LiH₃⁵⁺ as an irregular planar cluster: a lower bound from the local energy of a combination of Slater functions

An electron moves around these fixed nuclei, with positions (x, y, z) in bohr:
  1: charge 3 at (0, −0.1, 0)
  2: charge 1 at (1.3, 0.5, 0)
  3: charge 1 at (−0.4, 1.4, 0)
  4: charge 1 at (−1.3, 0.2, 0)
E is the ground-state energy. In atomic units, without the constant repulsion between the nuclei, H = −∇²/2 + V, where V is the sum over the nuclei of −(charge)/(distance from the nucleus). Write Δ for ∇².
A variational calculation with many Gaussians gives E ≈ −6.610 (computed). The task is to prove a lower bound without a basis set.

Terms that are alike share a coefficient, and are written as sums:
  Σ is over all the nuclei
  Σ_A is over nucleus 1
  Σ_D is over nucleus 4
  Σ_K is over the pair (1, 4), 1.3 apart
  Σ_L is over the pair (1, 2), 1.4 apart
  Σ_M is over the pair (3, 4), 1.5 apart
  Σ_N is over the pair (1, 3), 1.6 apart
  Σ_O is over the pair (2, 3), 1.9 apart
Inside a sum, a is the electron's distance from the first nucleus and b from the second. So |∇a| = 1 and Δa = 2/a, and c = ∇a·∇b is the cosine of the angle between the directions to the two nuclei. Also r² = x² + y² + z².

For a positive function P, which may have cusps but no kink across a surface, the local energy of φ = P is
  W = Hφ/φ = V − ΔP/(2P).
For any state ψ, integration by parts gives ⟨ψ|H − W|ψ⟩ = ∫|∇ψ − ψ∇φ/φ|²/2 ≥ 0, so E ≥ inf W (Barta's inequality). If P is a linear combination of fixed functions, W ≥ a given bound is one linear constraint on the coefficients for each point, so the best bound comes from linear programs, and needs no integrals. Only a few constraints are active. Adding a multiple of f to P changes W at the rate ((V − W)f − Δf/2)/P. The sum of these rates, weighted by the active constraints' Lagrange multipliers, is the rate at which the best bound starts to change, so it gives the coefficient's sign. The exception is an f that outgrows P far away, as a negative coefficient would then make P negative. Limits are for ε → 0⁺. Where W diverges, the constraint is that its leading coefficient is not negative, and the rates are those of that coefficient. The rates use the printed coefficients. Multipliers and optimized values are only computed. The multipliers add up to 1, apart from those where W diverges, and negligible ones are left out. “Proved” means that P > 0 and W ≥ the bound were verified for all configurations by interval arithmetic on boxes, with 1/r as a coordinate far away, and with each pole bounded through its coefficient. Proved bounds are rounded down, and the gaps and their percentages come from the bounds and E as printed.

Far away, W tends to −k²/2 if P falls off as exp(−kr), so the bound can only approach E if k ≤ √(−2E) ≈ 3.64. Start with equal orbitals on all the nuclei, P = Σ(exp(−3.3a)). At a nucleus, W has a pole with coefficient 3.3/P minus the charge. For one nucleus of each kind:
  nucleus 1: P ≈ 1.027, coefficient 0.213
  nucleus 2: P ≈ 1.011, coefficient 2.264
  nucleus 3: P ≈ 1.015, coefficient 2.251
  nucleus 4: P ≈ 1.020, coefficient 2.235
No pole is negative, and E ≥ −8.4 is proved, which leaves a gap of 1.8 to the computed E. W is lowest at (−0.35, 0.42, 0), 0.63 from nucleus 1, which is constraint (1).

Each new term comes from a scan of simple ones, with exponents and constants sized from the variational calculation. Every candidate in turn is added, with all the coefficients roughly optimized, and is set aside if that fails or makes them very large. One of the rest is picked by how close its bound comes to the computed E, with a penalty for a long formula. The other candidates shown are sampled afterwards, favouring those that gain, but leaving out any that beat it or nearly tie. Pairs of the candidates shown are tried too, though some may be skipped. A pair is kept only if it looks clearly better than those tried that include the term picked and have no tiny coefficient. The search also tries dropping a term that it added earlier. These tries are reported only when they are adopted.

Round 1. About 190 candidates are tried for a term βf, including these:
  f = Σ_K((a + b)² exp(−1.65a − 1.65b)), Δf = Σ_K((4(a + b)/a − 3.3(a + b)²/a + 4(a + b)/b − 3.3(a + b)²/b + 4(1 + c) − 13.2(1 + c)(a + b) + 5.445(1 + c)(a + b)²) exp(−1.65a − 1.65b)). It outgrows P far away, so β ≥ 0.
  f = Σ_N(a² exp(−3.3b)), Δf = Σ_N((6 − 6.6a²/b + 10.89a² − 13.2ac) exp(−3.3b)). It outgrows P far away, so β ≥ 0.
  f = exp(−3.3√(0.5 + r²)), Δf = (10.89r²/(0.5 + r²) + 3.3r²/((0.5 + r²)√(0.5 + r²)) − 9.9/√(0.5 + r²)) exp(−3.3√(0.5 + r²)).
  f = Σ_N(exp(−2.64a − 0.66b)), Δf = Σ_N((−5.28/a − 1.32/b + 0.4356(17 + 8c)) exp(−2.64a − 0.66b)).
  f = Σ_K(exp(−1.65a − 1.65b)/(a + b)), Δf = Σ_K((−3.3/(a(a + b)) − 3.3/(b(a + b)) + 5.445(1 + c)/(a + b) − 2/(a(a + b)²) − 2/(b(a + b)²) + 6.6(1 + c)/(a + b)² + 4(1 + c)/(a + b)³) exp(−1.65a − 1.65b)).
  f = Σ_O((a² − b²) exp(−10a)), Δf = Σ_O((−60a + 20b²/a + 100a² − 100b² + 40bc) exp(−10a)).
  f = Σ_O((a² − b²) exp(−6a)), Δf = Σ_O((−36a + 12b²/a + 36a² − 36b² + 24bc) exp(−6a)).
With all the coefficients optimized again:
  f | rate at (1) | best β | bound
  Σ_K((a + b)² exp(−1.65a − 1.65b)) | 2.1 | 0.23 | −8.19
  Σ_N(a² exp(−3.3b)) | −1.3 | no gain (meaning under about 1% of what is left to gain)
  exp(−3.3√(0.5 + r²)) | 0.94 | 0.77 | −7.84
  Σ_N(exp(−2.64a − 0.66b)) | 1.7 | 1.7 | −7.49
  Σ_K(exp(−1.65a − 1.65b)/(a + b)) | 0.71 | 0.49 | −8.29
  Σ_O((a² − b²) exp(−10a)) | −0.000014 | no gain
  Σ_O((a² − b²) exp(−6a)) | −0.00090 | no gain
Keep Σ_N(exp(−2.64a − 0.66b)), so that P = Σ(exp(−3.3a)) + β Σ_N(exp(−2.64a − 0.66b)).
With β = 1.6, E ≥ −7.51 is proved, which leaves a gap of 0.90.
At the optimum, the active constraints are:
  (1) (0.61, 0.04, 0), 0.63 from nucleus 1: multiplier 1
  (2) (ε, −0.1, 0), on nucleus 1: the coefficient of 1/ε in W, multiplier 1.5

Round 2. About 190 candidates are tried for a term γf, including these:
  f = z² exp(−3.3√(0.5 + r²))/(0.5 + r²), Δf = (2/(0.5 + r²) − 23.1z²/((0.5 + r²)√(0.5 + r²)) − 14z²/(0.5 + r²)² + 10.89r²z²/(0.5 + r²)² + 16.5r²z²/((0.5 + r²)²√(0.5 + r²)) + 8r²z²/(0.5 + r²)³) exp(−3.3√(0.5 + r²)).
  f = Σ_N((a − b) exp(−3.3a)), Δf = Σ_N((2/a − 6.6(a − b)/a − 2/b + 6.6(c − 1) + 10.89(a − b)) exp(−3.3a)).
  f = Σ_O(exp(−3.3a − 1.65b)), Δf = Σ_O((−6.6/a − 3.3/b + 2.7225(5 + 4c)) exp(−3.3a − 1.65b)).
  f = Σ_O(ab exp(−1.65a − 1.65b)), Δf = Σ_O((2a/b + 2b/a − 3.3a(2 + c) − 3.3b(2 + c) + 2c + 5.445ab(1 + c)) exp(−1.65a − 1.65b)). It outgrows P far away, so γ ≥ 0.
  f = x² exp(−6√(0.5 + r²)), Δf = (2 + 36r²x²/(0.5 + r²) + 6r²x²/((0.5 + r²)√(0.5 + r²)) − 42x²/√(0.5 + r²)) exp(−6√(0.5 + r²)).
With all the coefficients optimized again:
  f | rates at (1), (2) | weighted sum | best γ | bound
  z² exp(−3.3√(0.5 + r²))/(0.5 + r²) | −0.18, 0 | −0.18 | −0.60 | −7.39
  Σ_N((a − b) exp(−3.3a)) | 0.31, −0.91 | −1.1 | −0.91 | −7.31
  Σ_O(exp(−3.3a − 1.65b)) | −0.016, −0.0013 | −0.018 | −1.3 | −7.47
  Σ_O(ab exp(−1.65a − 1.65b)) | 0.13, −0.030 | 0.085 | 0.19 | −7.47
  x² exp(−6√(0.5 + r²)) | 0.051, 0 | 0.051 | 7.8 | −7.22
Keep x² exp(−6√(0.5 + r²)), so that P = Σ(exp(−3.3a)) + β Σ_N(exp(−2.64a − 0.66b)) + γx² exp(−6√(0.5 + r²)).
With γ = 8 and β = 1.2, E ≥ −7.23 is proved, which leaves a gap of 0.62.
At the optimum, the active constraints are:
  (1) (−0.05, −0.38, 0), 0.28 from nucleus 1: multiplier 0.59
  (2) (0.43, 0.56, 0.01), 0.79 from nucleus 1: multiplier 0.32
  (3) (−0.59, −0.12, 0), 0.59 from nucleus 1: multiplier 0.09

Round 3. So far k = 3.3. Try other values in P = Σ(exp(−ka)) + β Σ_N(exp(−0.8ka − 0.2kb)) + γx² exp(−6√(0.5 + r²)), optimizing the coefficients for each:
  k = 2.6: −15.37
  k = 2.9: −10.28
  k = 3.1: −8.14
  k = 3.3: −7.22
  k = 3.4: −7.31
  k = 3.6: −7.66
So k stays at 3.3.

Round 4. About 190 candidates are tried for a term δf, including these:
  f = Σ_M(exp(−1.65a − 1.65b)/(a + b)), Δf = Σ_M((−3.3/(a(a + b)) − 3.3/(b(a + b)) + 5.445(1 + c)/(a + b) − 2/(a(a + b)²) − 2/(b(a + b)²) + 6.6(1 + c)/(a + b)² + 4(1 + c)/(a + b)³) exp(−1.65a − 1.65b)).
  f = Σ_K(exp(−0.66a − 2.64b)), Δf = Σ_K((−1.32/a − 5.28/b + 0.4356(17 + 8c)) exp(−0.66a − 2.64b)).
  f = Σ_A(exp(−3.3a)), Δf = Σ_A((10.89 − 6.6/a) exp(−3.3a)).
  f = Σ_D(exp(−3.3a)), Δf = Σ_D((10.89 − 6.6/a) exp(−3.3a)).
With all the coefficients optimized again:
  f | rates at (1), (2), (3) | weighted sum | best δ | bound
  Σ_M(exp(−1.65a − 1.65b)/(a + b)) | −0.025, −0.030, −0.062 | −0.030 | no gain
  Σ_K(exp(−0.66a − 2.64b)) | −0.19, −0.043, 0.54 | −0.077 | no gain
  Σ_A(exp(−3.3a)) | 0.63, −0.13, −0.071 | 0.32 | 5.3 | −6.98
  Σ_D(exp(−3.3a)) | −0.15, −0.035, −0.35 | −0.13 | −0.83 | −7.16
Keep Σ_A(exp(−3.3a)), so that P = Σ(exp(−3.3a)) + β Σ_N(exp(−2.64a − 0.66b)) + γx² exp(−6√(0.5 + r²)) + δ Σ_A(exp(−3.3a)).
With δ = 5, γ = 50 and β = 5.6, E ≥ −6.99 is proved, which leaves a gap of 0.38.
At the optimum, the active constraints are:
  (1) (−0.01, −0.52, 0), 0.42 from nucleus 1: multiplier 0.53
  (2) (0.62, 0.67, 0), 0.70 from nucleus 2: multiplier 0.47

Round 5. About 190 candidates are tried for a term ηf, including these:
  f = Σ_M(exp(−1.65a − 1.65b)), Δf = Σ_M((−3.3/a − 3.3/b + 5.445(1 + c)) exp(−1.65a − 1.65b)).
  f = Σ_O((a − b)² exp(−1.65a − 1.65b)), Δf = Σ_O((4(a − b)/a − 3.3(a − b)²/a − 4(a − b)/b − 3.3(a − b)²/b + 4(1 − c) + 5.445(1 + c)(a − b)²) exp(−1.65a − 1.65b)).
  f = y exp(−3.3√(0.2 + r²))/(0.2 + r²), Δf = (−16.5y/((0.2 + r²)√(0.2 + r²)) − 10y/(0.2 + r²)² + 10.89r²y/(0.2 + r²)² + 16.5r²y/((0.2 + r²)²√(0.2 + r²)) + 8r²y/(0.2 + r²)³) exp(−3.3√(0.2 + r²)).
  f = Σ_A(a exp(−3.3a)), Δf = Σ_A((2/a − 13.2 + 10.89a) exp(−3.3a)). It outgrows P far away, so η ≥ 0.
  f = Σ_N(b exp(−3.3a)), Δf = Σ_N((2/b − 6.6b/a + 10.89b − 6.6c) exp(−3.3a)). It outgrows P far away, so η ≥ 0.
With all the coefficients optimized again:
  f | rates at (1), (2) | weighted sum | best η | bound
  Σ_M(exp(−1.65a − 1.65b)) | −0.0076, −0.010 | −0.0087 | no gain
  Σ_O((a − b)² exp(−1.65a − 1.65b)) | −0.0018, −0.13 | −0.062 | −0.36 | −6.98
  y exp(−3.3√(0.2 + r²))/(0.2 + r²) | −0.33, 0.0049 | −0.17 | −0.40 | −6.94
  Σ_A(a exp(−3.3a)) | 0.14, 0.099 | 0.12 | 1.2 | −6.92
  Σ_N(b exp(−3.3a)) | 0.45, −0.12 | 0.18 | 1.3 | −6.87
Keep Σ_N(b exp(−3.3a)), so that P = Σ(exp(−3.3a)) + β Σ_N(exp(−2.64a − 0.66b)) + γx² exp(−6√(0.5 + r²)) + δ Σ_A(exp(−3.3a)) + η Σ_N(b exp(−3.3a)).
With η = 1.3, δ = 2, γ = 53 and β = 9, E ≥ −6.88 is proved, which leaves a gap of 0.27.
At the optimum, the active constraints are:
  (1) (0, −0.1, 0.32), 0.32 from nucleus 1: multiplier 0.7
  (2) (−0.81, −0.02, 0), 0.54 from nucleus 4: multiplier 0.3

Round 6. About 180 candidates are tried for a term ζf, including these:
  f = Σ_N(exp(−3a − 3b)), Δf = Σ_N((−6/a − 6/b + 18 + 18c) exp(−3a − 3b)).
  f = x² exp(−3.3√(0.5 + r²))/(0.5 + r²), Δf = (2/(0.5 + r²) − 23.1x²/((0.5 + r²)√(0.5 + r²)) − 14x²/(0.5 + r²)² + 10.89r²x²/(0.5 + r²)² + 16.5r²x²/((0.5 + r²)²√(0.5 + r²)) + 8r²x²/(0.5 + r²)³) exp(−3.3√(0.5 + r²)).
  f = Σ_L(a exp(−3.3b)), Δf = Σ_L((2/a − 6.6a/b + 10.89a − 6.6c) exp(−3.3b)).
  f = Σ_N((a + b)² exp(−1.65a − 1.65b)), Δf = Σ_N((4(a + b)/a − 3.3(a + b)²/a + 4(a + b)/b − 3.3(a + b)²/b + 4(1 + c) − 13.2(1 + c)(a + b) + 5.445(1 + c)(a + b)²) exp(−1.65a − 1.65b)). It outgrows P far away, so ζ ≥ 0.
With all the coefficients optimized again:
  f | rates at (1), (2) | weighted sum | best ζ | bound
  Σ_N(exp(−3a − 3b)) | −0.0043, −0.0051 | −0.0045 | −9.4 | −6.827
  x² exp(−3.3√(0.5 + r²))/(0.5 + r²) | −0.0393, 0.102 | 0.0031 | 90 | −6.807
  Σ_L(a exp(−3.3b)) | −0.012, −0.00093 | −0.0087 | no gain
  Σ_N((a + b)² exp(−1.65a − 1.65b)) | −0.10, 0.17 | −0.019 | no gain
Keep x² exp(−3.3√(0.5 + r²))/(0.5 + r²), so that P = Σ(exp(−3.3a)) + β Σ_N(exp(−2.64a − 0.66b)) + γx² exp(−6√(0.5 + r²)) + δ Σ_A(exp(−3.3a)) + η Σ_N(b exp(−3.3a)) + ζx² exp(−3.3√(0.5 + r²))/(0.5 + r²).
With ζ = 90, η = 5, δ = 9, γ = −1050 and β = 34, E ≥ −6.809 is proved, which leaves a gap of 0.20.

In all, P = Σ(exp(−3.3a)) + 34 Σ_N(exp(−2.64a − 0.66b)) − 1050x² exp(−6√(0.5 + r²)) + 9 Σ_A(exp(−3.3a)) + 5 Σ_N(b exp(−3.3a)) + 90x² exp(−3.3√(0.5 + r²))/(0.5 + r²)
gives E ≥ −6.809. The gap is 3.0% of the binding energy, −E.